Ground-state bootstrap of a Kerr oscillator with two-photon driving

A bosonic mode a has, with no cut-off on the number of quanta,
  H = 0.25a†³a³ + 0.5a†²a² − 4a†a − 3(a†² + a²) − (a†²a + a†a²).
Bound its lowest eigenvalue E₀ on both sides.

Bounds, including derived ones, are rounded outwards (lower ones down, upper ones up). Widths and growth factors come from the printed numbers, and keep two significant digits.

Means are taken in a ground state, averaged over complex conjugation, so they are real. The equation of motion is
  [a, H] = 0.75a†²a³ + a†a² − 2a†a − a² − 6a† − 4a
For y(m, n) = ⟨a†ᵐaⁿ⟩, stationarity is the recursion
  0.75(m − n) y(m + 2, n + 2) + 0.25(m − n)(3m + 3n + 1) y(m + 1, n + 1) − (m − 2n) y(m + 1, n) − (2m − n) y(m, n + 1) + 6n y(m + 1, n − 1) + 0.25(m − n)(m² + mn + n² − m − n − 16) y(m, n) − 6m y(m − 1, n + 1) + n(n − 1) y(m, n − 1) − m(m − 1) y(m − 1, n) + 3n(n − 1) y(m, n − 2) − 3m(m − 1) y(m − 2, n) = 0
Some of its first cases, as ⟨[O, H]⟩ = 0, are
  O = a: 0.75⟨a†²a³⟩ + ⟨a†a²⟩ − ⟨a²⟩ − 2⟨a†a⟩ − 10⟨a⟩ = 0
  O = a²: 1.5⟨a†²a⁴⟩ + 3.5⟨a†a³⟩ − 2⟨a³⟩ − 4⟨a†a²⟩ − 7⟨a²⟩ − 12⟨a†a⟩ − 2⟨a⟩ − 6 = 0
  O = a†a²: 0.75⟨a†³a⁴⟩ + 2.5⟨a†²a³⟩ − 3⟨a†²a²⟩ + 6⟨a³⟩ − 15⟨a†a²⟩ − 2⟨a†a⟩ − 6⟨a⟩ = 0
  O = a³: 2.25⟨a†²a⁵⟩ + 7.5⟨a†a⁴⟩ − 3⟨a⁴⟩ − 6⟨a†a³⟩ − 7.5⟨a³⟩ − 18⟨a†a²⟩ − 6⟨a²⟩ − 18⟨a⟩ = 0
No operator lowers the ground energy, so ⟨O†[H, O]⟩ ≥ 0:
  O = a: −0.75⟨a†³a³⟩ − ⟨a†²a²⟩ + 3⟨a†a²⟩ + 6⟨a²⟩ + 4⟨a†a⟩ ≥ 0
  O = a†: 0.75⟨a†³a³⟩ + 3.25⟨a†²a²⟩ − 3⟨a†a²⟩ − 6⟨a²⟩ − 2⟨a†a⟩ − 4⟨a⟩ − 4 ≥ 0
  O = a†a: ⟨a†a²⟩ + 12⟨a²⟩ ≥ 0
  O = a²: −1.5⟨a†⁴a⁴⟩ − 3.5⟨a†³a³⟩ + 6⟨a†²a³⟩ + 12⟨a†a³⟩ + 7⟨a†²a²⟩ + 2⟨a†a²⟩ + 6⟨a²⟩ ≥ 0
  O = a†²: 1.5⟨a†⁴a⁴⟩ + 15.5⟨a†³a³⟩ − 6⟨a†²a³⟩ − 12⟨a†a³⟩ + 32⟨a†²a²⟩ − 30⟨a†a²⟩ − 30⟨a²⟩ − 7⟨a†a⟩ − 24⟨a⟩ − 14 ≥ 0

For a short certificate, H equals −35.04 + v†Gv, where the positive pivots of G's Gaussian elimination show that it is a sum of squares:
  v = (a†a², a², a†a, a, a†, 1), G = [0.25, 0.3288, −0.3288, −1.01, 0.1703, −0.2995; 0.3288, 0.527, −0.1703, −1.258, 0, −1.635; −0.3288, −0.1703, 1.743, 2.2863, −1.4, −6.105; −1.01, −1.258, 2.2863, 5.273, −1.5353, −4.11; 0.1703, 0, −1.4, −1.5353, 1.194, 5.51; −0.2995, −1.635, −6.105, −4.11, 5.51, 33.846], pivots ≈ 0.25, 0.095, 0.58, 0.14, 0.0058, 0.047
So E₀ ≥ −35.04.

By themselves, squares O†O with O above degree 3 add nothing, since their leading terms can't cancel. They count in the rows that impose both ⟨O†O⟩ ≥ 0 and ⟨O†[H, O]⟩ ≥ 0. The table has the least and greatest ⟨H⟩ that the constraints allow, for all O up to a degree, from exactly checked semidefinite duals. The width between them is relative to 2.98, the best upper bound's gain over the best coherent state, whose energy is about −32.

constraints | free moments | lower | upper | width | seconds
squares only | 15 | −34.9762185 | none | — | 0.02
both, degree 3 | 17 | −34.97621826 | −10.02 | 8.4 | 0.07
both, degree 4 | 22 | −34.97621745 | −11.00 | 8.0 | 0.1
both, degree 5 | 27 | −34.97621740 | −34.84 | 0.046 | 0.3
both, degree 6 | 32 | −34.97621740 | −34.97621739 | 3.4×10⁻⁹ | 0.6

A trial state with 70 oscillator states gives E₀ ≤ −34.97621739. With constraints left out at degree 5, and a looser tolerance that alone can cost up to 3×10⁻⁸, each bound's distance from the opposite end of the best interval, [−34.97621740, −34.97621739], grows by the factor in brackets:

restriction | lower | upper
O above degree 3 only annihilates | −34.97621787 (×48) | −10.95 (×180)
O above degree 3 has at most one creation operator | −34.97621745 (×6.0) | −11.01 (×180)
⟨O†[H, O]⟩ ≥ 0 only to degree 4, stationarity kept | −34.97621742 (×3.0) | −31.68 (×24)
⟨O†O⟩ only to degree 4 | −34.97621742 (×3.0) | −14.54 (×150)

With ⟨H⟩ at most the trial state's energy, the constraints bound other means, beside uncertified values.

mean of | certified at degree 5 | an optimum with squares only
a†a | [4.50573, 4.50574] | 4.51
a†²a² | [17.98584, 17.98585] | 17.99
a† + a | [4.18004, 4.18005] | 4.18
a†² + a² | [8.00643, 8.00644] | 8.01

The best coherent state, rounded to a = 2, gives E₀ ≤ −32.000. The ratio ⟨a†²a²⟩/⟨a†a⟩² is in [0.8859, 0.8860], so the number distribution is narrower than Poisson's. The variance of a + a† is in [0.5450, 0.5452], below the vacuum's 1.